Which of P, Q, G, T1 and T2 are needed: 6 electrons in 6 orbitals of the anion [NH-]C=NCCl with its N1–C2 bond stretched to 1.70 Å

The anion C₂H₄ClN₂⁻ (SMILES [NH-]C=NCCl, with its heavy atoms numbered from the left), with its N1–C2 bond stretched from 1.28 to 1.70 Å. Bond lengths in Å: C2–N3 1.35; N3–C4 1.31. We keep 6 electrons in 6 localized RHF/6-31G orbitals, and freeze the other 42. Filled in the mean field: 1 = σ(C2–N3), 2 = π(C2–N3–C4), 3 = σ(N1–C2). Empty: 4 = σ*(N1–C2), 5 = π*(N1–C2–N3), 6 = σ*(C2–N3).

H = Σ h_pq E_pq + ½ Σ (pq|rs)(E_pq E_rs − δ_qr E_ps), where E_pq = a_p†a_q + b_p†b_q, and a and b annihilate up and down electrons. Our bounds are for this finite model, defined by these rounded integrals, with h_pq = h_qp, (pq|rs) = (qp|rs) = (rs|pq) and all others zero. Repulsion integrals under 10 were replaced by their mean field. All energies are in millihartree.
h11 = −3331, h22 = −2364, h33 = −2397, h44 = −1710, h55 = −2116, h66 = −2096, h12 = 8, h13 = −97, h14 = −14, h16 = 52, h23 = 5, h25 = 16, h34 = 343, h36 = −93, h45 = −2, h46 = 82, h56 = −12
(11|11) = 787, (11|22) = 518, (11|33) = 383, (11|44) = 371, (11|55) = 480, (11|66) = 706, (22|22) = 499, (22|33) = 282, (22|44) = 273, (22|55) = 382, (22|66) = 496, (33|33) = 624, (33|44) = 596, (33|55) = 441, (33|66) = 406, (44|44) = 631, (44|55) = 436, (44|66) = 393, (55|55) = 482, (55|66) = 490, (66|66) = 688
(12|12) = 50, (13|13) = 13, (14|14) = 14, (15|15) = 22, (16|16) = 167, (25|25) = 85, (26|26) = 23, (34|34) = 171, (35|35) = 26, (36|36) = 20, (45|45) = 27, (46|46) = 21, (56|56) = 33
(11|14) = 21, (11|16) = −47, (11|25) = 21, (11|34) = −109, (11|36) = 33, (11|46) = −17, (22|14) = 15, (22|16) = −80, (22|25) = 77, (22|34) = −61, (22|36) = 20, (22|46) = −12, (33|13) = 13, (33|14) = −26, (33|16) = 77, (33|25) = −73, (33|34) = −15, (44|14) = −24, (44|16) = 72, (44|25) = −67, (44|34) = 45, (55|16) = 45, (55|25) = −45, (55|34) = −72, (66|14) = 18, (66|16) = −35, (66|25) = 16, (66|34) = −115, (66|36) = 21
(12|26) = −14, (12|35) = −12, (12|45) = 11, (12|56) = −33, (13|14) = −11, (13|16) = 13, (13|34) = −14, (13|36) = 12, (13|46) = −12, (14|16) = −12, (14|46) = 12, (15|26) = −18, (15|35) = 11, (15|56) = 14, (16|25) = −90, (16|34) = −36, (16|36) = −10, (16|46) = 15, (23|35) = −11, (23|45) = 10, (25|34) = 24, (25|46) = −10, (35|45) = −19, (35|56) = 12, (36|46) = −19, (45|56) = −10

We want the energy E of the lowest singlet to within 1. In which order should the standard conditions be added, and which make others redundant? The variational 2-RDM (two-electron reduced density matrix) lower bound, or bootstrap, is a semidefinite program. Its unknowns are the one- and two-body moments (expectation values), and it minimizes ⟨H⟩ under conditions that the true state meets. The moments that it finds, the minimizer, need not be those of any state. They can be taken real, and averaged over spin rotations. They obey the sum rules ⟨N⟩ = 6, ⟨E_pq N⟩ = 6⟨E_pq⟩ and ⟨S²⟩ = 0, with ⟨b_p†a_q S₊⟩ = 0 since S₊ = Σ a_p†b_p annihilates a singlet. The usual conditions are ⟨O†O⟩ ≥ 0 for every O that removes two electrons (the P condition), adds two (Q) or moves one (G), and each splits into a singlet and a triplet block by the spin of O. We start with G alone. We leave aside doublet T2, which is by far the largest block. At each step we try several further conditions, and keep the cheapest that meets the target, or else the cheapest that gains at least two thirds as much as the best.

For orbital 1, say, α1 = a1†a1, β1 = b1†b1, α1′ = 1 − α1, n1 = E11, m1 = 2 − n1, S1 is its spin, and d1 projects on double occupation. A configuration lists the number of electrons in each orbital. The upper bound comes from a trial state, here the lowest singlet eigenvector, at −9727.217. Its main configurations, with their weights rounded down, are 222000 95.8%, 220200 1.6%, 202020 0.75%, 112011 0.71%, 022002 0.39%, 212010 0.31%. Numbers are computed in floating point unless they are called proved. Proved bounds are rounded outwards. Unproved energies and gains can be off by 1 in their last digit, as we round them so that they add up. Working uses the printed numbers, an expectation value given without working uses the unrounded moments, and a 0 may be a small number rounded.

Step 1. G alone gives −9741.827, which leaves a gap of 14.610. We show a few of the moments, rounded, in units of 10⁻⁴. We mostly pick ones that differ a lot from the trial state's, or that a test below depends on.
moment | meaning | trial state | minimizer
n4 | electrons in σ*(N1–C2) | 351 | 335
m2m3 | holes in π(C2–N3–C4) times holes in σ(N1–C2) | 19 | 548
m2n5 | holes in π(C2–N3–C4) times electrons in π*(N1–C2–N3) | 431 | 715
m3n4 | holes in σ(N1–C2) times electrons in σ*(N1–C2) | 680 | 806
m3n5 | holes in σ(N1–C2) times electrons in π*(N1–C2–N3) | 34 | 668
S2·S5 | spin correlation of π(C2–N3–C4) and π*(N1–C2–N3) | −77 | −78
E61² | a pair from σ(C2–N3) to σ*(C2–N3) | −1264 | −1718
Against the trial state, the minimizer changes the terms of H that move no electrons by +14.65. Among the others, it saves most on moving a pair from σ(C2–N3) to σ*(C2–N3) (−7.58), then a pair from σ(N1–C2) to π*(N1–C2–N3) (−5.59), then a pair from π(C2–N3–C4) to π*(N1–C2–N3) (−5.48).
With K = n4 + n5 + n6 electrons excited, ⟨K(K − 1)⟩/⟨K⟩ would be 1 for double excitations alone. It is 1.02 in the trial state and 2.82 in the minimizer, whose excitations come in larger bunches.

To find the numbered tests, we scan thousands of simple inequalities at the minimizer, and pick a few that it breaks, favouring short ones with a large estimated gain.

(1) This tests the spins and occupations of π(C2–N3–C4) and π*(N1–C2–N3) with the Q operators u = a2†b5† and v = b2†a5†.
⟨u†u⟩ = ⟨α2′β5′⟩ = ⟨α2′ − α2′β5⟩ = 178 − 153 = 25
⟨v†v⟩ = ⟨β2′α5′⟩ = ⟨β2′ − β2′α5⟩ = 178 − 153 = 25
⟨u†v⟩ = ⟨−a2†b5†b2a5⟩ = −52
For O = u + v, ⟨O†O⟩ = 25 + 25 + 2(−52) = −54, which is impossible. The trial state gives 8.4.

(2) This tests the spins and occupations of σ(N1–C2) and σ*(N1–C2) with the P operators u = a3b4 and v = b3a4.
⟨u†u⟩ = ⟨α3β4⟩ = ⟨β4 − α3′β4⟩ = 167 − 199 = −32, which is already impossible
⟨v†v⟩ = ⟨β3α4⟩ = ⟨α4 − β3′α4⟩ = 167 − 199 = −32, which is already impossible
⟨u†v⟩ = ⟨−a3†b4†b3a4⟩ = −4
For O = u + v, ⟨O†O⟩ = −32 + (−32) + 2(−4) = −72, which is impossible. The trial state gives 2.8.

Erdahl's T1 condition is ⟨O†O + OO†⟩ ≥ 0 for any sum O of products of three annihilators. The three-body terms cancel. T2 is like T1, but for products of a creator followed by two annihilators. Doublet or quartet limits O to that spin.
A condition's cost is its number of Lagrange multipliers: one for an equation or inequality, and r(r + 1)/2 for each spin block with r rows, which makes 2034 for P, Q and G. Its least eigenvalue is that of its matrix at the current minimizer, in the moments' units, with a row for each distinct product of operators. Its gain is the rise in the bound when we add it and solve again.
condition | cost | least eigenvalue | gain
singlet P | 231 | −506 | 8.073
triplet P | 120 | −37 | 1.232
singlet Q | 231 | −458 | 7.072
triplet Q | 120 | −27 | 1.187
doublet T1 | 2485 | −486 | 12.339
quartet T1 | 210 | −28 | 0.835
quartet T2 | 4095 | −313 | 12.193
We keep doublet T1, and the gap falls to 2.271.

Step 2.
moment | meaning | trial state | minimizer
d4 | σ*(N1–C2) doubly occupied | 167 | 148
m2n5 | holes in π(C2–N3–C4) times electrons in π*(N1–C2–N3) | 431 | 470
m3n5 | holes in σ(N1–C2) times electrons in π*(N1–C2–N3) | 34 | 208
m3n6 | holes in σ(N1–C2) times electrons in σ*(C2–N3) | 17 | 138
E61² | a pair from σ(C2–N3) to σ*(C2–N3) | −1264 | −1365
⟨K(K − 1)⟩/⟨K⟩ is 1.34, against 1.02 in the trial state.

(3) This tests the amplitude for moving a pair from σ(N1–C2) to σ*(N1–C2) with the P operators u = a4b4 and v = a3b3.
⟨u†u⟩ = ⟨α4β4⟩ = 148
⟨v†v⟩ = ⟨α3β3⟩ = ⟨1 − α3′ − β3′ + α3′β3′⟩ = 10000 − 209 − 209 + 198 = 9780
⟨u†v⟩ = ⟨a4†b4†b3a3⟩ = −1277
For O = 8u + v, ⟨O†O⟩ = 64(148) + 9780 + 16(−1277) = −1180, which is impossible. The trial state gives 96.

(4) This tests the amplitude for moving two electrons from π(C2–N3–C4) and π*(N1–C2–N3) to σ(C2–N3) and σ*(C2–N3) with the Q operators u = b1†b6† and v = b2†b5†.
⟨u†u⟩ = ⟨β1′β6′⟩ = ⟨β1′ − β1′β6⟩ = 85 − 87 = −2, which is already impossible
⟨v†v⟩ = ⟨β2′β5′⟩ = ⟨β2′ − β2′β5⟩ = 139 − 144 = −5, which is already impossible
⟨u†v⟩ = ⟨b1†b6†b5b2⟩ = 4
For O = u − v, ⟨O†O⟩ = −2 + (−5) − 2(4) = −15, which is impossible. The trial state gives 2.3.

condition | cost | least eigenvalue | gain
singlet P | 231 | −28 | 1.129
triplet P | 120 | −17 | 0.840
singlet Q | 231 | −28 | 1.225
triplet Q | 120 | −8.2 | 0.565
quartet T1 | 210 | −1.2 | 0.014
quartet T2 | 4095 | −6.4 | 0.369
The last addition has cut the gain of quartet T1 from 0.835 to 0.014. We keep triplet P, and the gap falls to 1.431.

Step 3.
moment | meaning | trial state | minimizer
d4 | σ*(N1–C2) doubly occupied | 167 | 159
m3n5 | holes in σ(N1–C2) times electrons in π*(N1–C2–N3) | 34 | 112
m3n6 | holes in σ(N1–C2) times electrons in σ*(C2–N3) | 17 | 70
E52² | a pair from π(C2–N3–C4) to π*(N1–C2–N3) | −1746 | −1798
E61² | a pair from σ(C2–N3) to σ*(C2–N3) | −1264 | −1335

(5) This tests the amplitude for moving a pair from π(C2–N3–C4) to π*(N1–C2–N3) with the Q operators u = a2†b2†, v = a1†b1† and w = a5†b5†.
⟨u†u⟩ = ⟨α2′β2′⟩ = 79
⟨v†v⟩ = ⟨α1′β1′⟩ = 46
⟨w†w⟩ = ⟨α5′β5′⟩ = ⟨1 − α5 − β5 + α5β5⟩ = 10000 − 155 − 155 + 96 = 9786
⟨u†v⟩ = ⟨a2†b2†b1a1⟩ = 19
⟨u†w⟩ = ⟨a5†b5†b2a2⟩ = −899
⟨v†w⟩ = ⟨a5†b5†b1a1⟩ = −126
For O = 11u − 2v + w, ⟨O†O⟩ = 121(79) + 4(46) + 9786 − 44(19) + 22(−899) − 4(−126) = −581, which is impossible. The trial state gives 256.

(6) This tests the amplitude for moving a pair from σ(N1–C2) to σ*(N1–C2) with the P operators u = a4b4, v = a3b3 and w = a5b5.
⟨u†u⟩ = ⟨α4β4⟩ = 159
⟨v†v⟩ = ⟨α3β3⟩ = ⟨1 − α3′ − β3′ + α3′β3′⟩ = 10000 − 191 − 191 + 178 = 9796
⟨w†w⟩ = ⟨α5β5⟩ = 96
⟨u†v⟩ = ⟨a4†b4†b3a3⟩ = −1273
⟨u†w⟩ = ⟨a5†b5†b4a4⟩ = 21
⟨v†w⟩ = ⟨a5†b5†b3a3⟩ = −252
For O = 15u + 2v + 2w, ⟨O†O⟩ = 225(159) + 4(9796) + 4(96) + 60(−1273) + 60(21) + 8(−252) = −1793, which is impossible. The trial state gives 519.

condition | cost | least eigenvalue | gain
singlet P | 231 | −22 | 0.368
singlet Q | 231 | −25 | 0.453
triplet Q | 120 | −3.4 | 0.041
quartet T1 | 210 | −2.5 | 0.036
quartet T2 | 4095 | −6.6 | 0.205
The last addition has raised the gain of quartet T1 from 0.014 to 0.036. We keep singlet Q, and the gap falls to 0.978.

That meets the target. Have later blocks made earlier ones redundant? We try without each, as long as one of P, Q and G stays whole to keep the moments bounded.
without | cost saved | gap
doublet T1 | 2485 | 6.040
triplet P | 120 | 1.046
singlet Q | 231 | 1.431
The target needs each of these.

T2′ extends T2 by letting each of its two squares add its own single annihilators, on any of the same orbitals, to O.
We are left with singlet G, triplet G, doublet T1, triplet P and singlet Q, which cost 4168 and leave 0.978. For comparison, P, Q and G leave 3.682, and all nine blocks leave 0.699. Adding all of T2′ to those, at a cost of 30201, would leave 0.111.

For the conditions that we kept, the Lagrange multipliers write H as a constant plus terms with nonnegative expectation values (a sum-of-squares certificate, too long to print). Rounding them and the trial state, checking in exact arithmetic and rounding the result outwards proves −9728.196 ≤ E ≤ −9727.216.
Evaluating the certificate in the trial state shows where the remaining gap is, rounded so as to add up: 0.361 in singlet G, 0.121 in triplet G, 0.424 in doublet T1, 0.017 in triplet P and 0.055 in singlet Q.